Density-matrix bounds for AlNC as the orbital space grows

The model geometry is linear, with these bond lengths in Å: Al–N 1.87; C–N 1.18. H(M) is the Coulomb Hamiltonian of 10 electrons in the 5 highest filled orbitals of restricted Hartree–Fock/cc-pVDZ and the first M − 5 of their MP2 natural virtual orbitals, with 8 inner orbitals (6 a₁, 1 b₁, 1 b₂) kept full. This finite model is defined by its integrals in double precision, and its lower bounds say nothing about the continuum.

Orbitals (C2v labels; main atomic weights):
1 (a₁): σ(Al–N, C–N); N 2p 56%, N 2s 14%
2 (b₁), 3 (b₂): π(C–N); N 2p 67%, C 2p 29%
4 (a₁): σ on C; C 2p 46%, C 2s 44%
5 (a₁): σ on Al; Al 3s 71%, Al 3p 21%
6 (b₁), 7 (b₂): π*(C–N); C 2p 67%, N 2p 31%
8 (b₁), 9 (b₂): Al 3pπ
10 (a₁): σ*(Al–N); Al 3p 52%, N 2p 19%
11 (a₁): σ*(C–N); C 2p 23%, N 2s 21%, C 2s 9%, non-valence 34%

E(M) is its lowest singlet eigenvalue, in millihartree (mEh) from the Hartree–Fock determinant Φ, at −334.2457 hartree. How tight are the lower bounds at M = 7, 9, 10 and 11, and does a bound for one space hold in the next?

Energy bounds are rounded outwards (lower ones down, upper ones up), and the tabulated MP2, CCSD and CCSD(T) energies towards E. The gaps and percentages that follow come from the printed numbers.

⟨H⟩ is linear in the one- and two-electron density matrices (the moments), so its minimum under conditions that every state obeys is a lower bound, here certified in interval arithmetic. The minimizing moments are called the optimum. With annihilators a, occupations n = a†a and their total N, ⟨B†B⟩ ≥ 0 for any linear combination B of monomials aa (D), a†a† (Q) or a†a (G). For aaa (T1) or a†aa (T2), the three-electron terms cancel in ⟨B†B + BB†⟩ ≥ 0. The moments are spin-invariant, and obey the sum rules ⟨X(N − 10)⟩ = ⟨XS_z⟩ = 0 for X = 1 or a†a.

The MP2 occupations of orbitals 6 to 11 are 0.044, 0.044, 0.020, 0.020, 0.019, 0.013. Full CI gives the trial states Ψ, which are numerically exact.
M | determinants | totally symmetric singlet functions | distinct moments | E ≤
7 | C(7,5)² = 441 | 60 | 209 | −66.986
9 | C(9,5)² = 15,876 | 1,386 | 504 | −90.585
10 | C(10,5)² = 63,504 | 4,984 | 755 | −116.000
11 | C(11,5)² = 213,444 | 15,548 | 1,111 | −131.96

Lower bounds, each with its gap over the correlation energy −E(M) and its seconds (– was not run):
M | DQ | DQG | DQG+T1 | DQG+T1+T2
7 | −215.9 (222%, 0.03) | −69.76 (4.1%, 0.07) | −68.808 (2.7%, 0.1) | −67.398 (0.62%, 0.6)
9 | −1029 (1036%, 0.08) | −108.70 (20%, 0.1) | −96.47 (6.5%, 0.4) | −91.386 (0.88%, 3.3)
10 | −1556 (1241%, 0.2) | −143.9 (24%, 0.3) | −126.97 (9.5%, 0.8) | −117.038 (0.89%, 8.1)
11 | −1916 (1352%, 0.4) | −167.0 (27%, 0.7) | −147.81 (12%, 1.8) | –

At M = 7 (moments are uncertified), the DQG optimum violates T1, for example on orbitals 2, 3 [π(C–N)], 4 [σ on C] and 6, 7 [π*(C–N)]. Take B₁ = a₆↑a₃↓a₃↑, B₂ = a₆↑a₄↓a₄↑, B₃ = a₇↓a₃↑a₂↑ and B₄ = a₆↑a₂↓a₂↑, with {B₂†, B₃} = 0 (braces are anticommutators).
rounded mean of | Ψ | DQG
{B₁†, B₁} = n₃↑n₃↓n₆↑ + (1−n₃↑)(1−n₃↓)(1−n₆↑) = 1 − n₃↑ − n₃↓ − n₆↑ + n₃↑n₃↓ + n₃↑n₆↑ + n₃↓n₆↑ | 0.0257 | 0.0276
{B₂†, B₂} = n₄↑n₄↓n₆↑ + (1−n₄↑)(1−n₄↓)(1−n₆↑) | 0.0238 | 0.0222
{B₃†, B₃} = n₂↑n₃↑n₇↓ + (1−n₂↑)(1−n₃↑)(1−n₇↓) | 0.0099 | 0.0064
{B₄†, B₄} = n₂↑n₂↓n₆↑ + (1−n₂↑)(1−n₂↓)(1−n₆↑) | 0.0037 | 0.0022
{B₁†, B₂} = [n₆↑ + (1−n₆↑)]a†₃↑a†₃↓a₄↓a₄↑ = a†₃↑a†₃↓a₄↓a₄↑ | 0.0051 | 0.0062
{B₁†, B₃} = −[n₃↑ + (1−n₃↑)]a†₃↓a†₆↑a₇↓a₂↑ = −a†₃↓a†₆↑a₇↓a₂↑ | −0.0120 | −0.0128
{B₁†, B₄} = [n₆↑ + (1−n₆↑)]a†₃↑a†₃↓a₂↓a₂↑ = a†₃↑a†₃↓a₂↓a₂↑ | 0.0025 | 0.0019
{B₂†, B₄} = [n₆↑ + (1−n₆↑)]a†₄↑a†₄↓a₂↓a₂↑ = a†₄↑a†₄↓a₂↓a₂↑ | 0.0051 | 0.0062
{B₃†, B₄} = [n₂↑ + (1−n₂↑)]a†₃↑a†₇↓a₆↑a₂↓ = a†₃↑a†₇↓a₆↑a₂↓ | −0.0012 | −0.0021
For B = B₁ − B₂ + 2B₃ + 2B₄, the last column gives ⟨B†B + BB†⟩ = 0.0276 + 0.0222 + 4×0.0064 + 4×0.0022 − 2×0.0062 − 4×0.0128 + 4×0.0019 − 4×0.0062 − 8×0.0021 = −0.0134, against 0.0257 in Ψ. Alone, this 4×4 block gives E ≥ −69.68, closing 2.9% of the gap.

At M = 7, the DQG optimum violates T2, for example on orbitals 2, 3 [π(C–N)] and 6, 7 [π*(C–N)]. Take B₁ = a†₃↓a₇↑a₂↑ and B₂ = a†₇↓a₇↑a₆↑.
rounded mean of | Ψ | DQG
{B₁†, B₁} = n₂↑(1−n₃↓)n₇↑ + (1−n₂↑)n₃↓(1−n₇↑) = n₃↓ − n₂↑n₃↓ + n₂↑n₇↑ − n₃↓n₇↑ | 0.0224 | 0.0263
{B₂†, B₂} = n₆↑n₇↑(1−n₇↓) + (1−n₆↑)(1−n₇↑)n₇↓ | 0.0065 | 0.0046
{B₁†, B₂} = [n₇↑ + (1−n₇↑)]a†₂↑a†₇↓a₆↑a₃↓ = a†₂↑a†₇↓a₆↑a₃↓ | 0.0120 | 0.0128
In the last column the cross term's size exceeds the Cauchy–Schwarz limit √(0.0263×0.0046) = 0.0110. For B = B₁ − 2B₂, ⟨B†B + BB†⟩ = 0.0263 + 4×0.0046 − 4×0.0128 = −0.0065, against 0.0004 in Ψ. Alone, this 2×2 block gives E ≥ −69.62, closing 5.0% of the gap.

At M = 9, the DQG optimum violates T1, for example on orbitals 5 [σ on Al] and 8, 9 [Al 3pπ]. Take B₁ = a₉↓a₉↑a₈↑ and B₂ = a₈↑a₅↓a₅↑.
rounded mean of | Ψ | DQG
{B₁†, B₁} = n₈↑n₉↑n₉↓ + (1−n₈↑)(1−n₉↑)(1−n₉↓) = 1 − n₈↑ − n₉↑ − n₉↓ + n₈↑n₉↑ + n₈↑n₉↓ + n₉↑n₉↓ | 0.961 | 0.957
{B₂†, B₂} = n₅↑n₅↓n₈↑ + (1−n₅↑)(1−n₅↓)(1−n₈↑) | 0.018 | 0.017
{B₁†, B₂} = [n₈↑ + (1−n₈↑)]a†₉↑a†₉↓a₅↓a₅↑ = a†₉↑a†₉↓a₅↓a₅↑ | −0.126 | −0.142
In the last column the cross term's size exceeds the Cauchy–Schwarz limit √(0.957×0.017) = 0.128. For B = B₁ + 6B₂, ⟨B†B + BB†⟩ = 0.957 + 36×0.017 − 12×0.142 = −0.135, against 0.097 in Ψ. Alone, this 2×2 block gives E ≥ −108.60, closing 0.6% of the gap.

At M = 9, the DQG optimum violates T2, for example on orbitals 2 [π(C–N)], 5 [σ on Al] and 8, 9 [Al 3pπ]. Take B₁ = a†₂↓a₈↓a₈↑, B₂ = a†₂↓a₉↓a₉↑ and B₃ = a†₂↓a₅↓a₅↑.
rounded mean of | Ψ | DQG
{B₁†, B₁} = (1−n₂↓)n₈↑n₈↓ + n₂↓(1−n₈↑)(1−n₈↓) = n₂↓ − n₂↓n₈↑ − n₂↓n₈↓ + n₈↑n₈↓ | 0.960 | 0.977
{B₂†, B₂} = (1−n₂↓)n₉↑n₉↓ + n₂↓(1−n₉↑)(1−n₉↓) | 0.959 | 0.967
{B₃†, B₃} = (1−n₂↓)n₅↑n₅↓ + n₂↓(1−n₅↑)(1−n₅↓) | 0.054 | 0.028
{B₁†, B₂} = [(1−n₂↓) + n₂↓]a†₈↑a†₈↓a₉↓a₉↑ = a†₈↑a†₈↓a₉↓a₉↑ | 0.018 | 0.020
{B₁†, B₃} = [(1−n₂↓) + n₂↓]a†₈↑a†₈↓a₅↓a₅↑ = a†₈↑a†₈↓a₅↓a₅↑ | −0.126 | −0.142
{B₂†, B₃} = [(1−n₂↓) + n₂↓]a†₉↑a†₉↓a₅↓a₅↑ = a†₉↑a†₉↓a₅↓a₅↑ | −0.126 | −0.142
For B = B₁ + B₂ + 6B₃, the last column gives ⟨B†B + BB†⟩ = 0.977 + 0.967 + 36×0.028 + 2×0.020 − 12×0.142 − 12×0.142 = −0.416, against 0.875 in Ψ. Alone, this 3×3 block gives E ≥ −108.62, closing 0.4% of the gap.

The best bounds enclose the fall in E at each step. The last two columns name the first trial state that lies below the smaller space's lower bound.
step | at least | at most | undercuts DQG | undercuts DQ
7 → 9 | −67.398 − (−90.585) = 23.187 | −66.986 − (−91.386) = 24.4 | M = 9 | none here
9 → 10 | −91.386 − (−116.000) = 24.614 | −90.585 − (−117.038) = 26.453 | M = 10 | none here
10 → 11 | −117.038 − (−131.96) = 14.922 | −116.000 − (−147.81) = 31.81 | none here | none here
So a bound does not carry over: the best one for M = 7, 9 or 10 is provably false in the next space.

Floating-point approximations, and the side of E(M) on which the bounds put them:
M | MP2 | CCSD | CCSD(T)
7 | −54.8 above | −65.44 above | −66.55 above
9 | −68.6 above | −88.60 above | −90.08 above
10 | −97.8 above | −113.4 above | −115.20 above
11 | −116.2 above | −128.6 above | −131.10 above
With all 33 virtual orbitals, MP2 gives −243.8.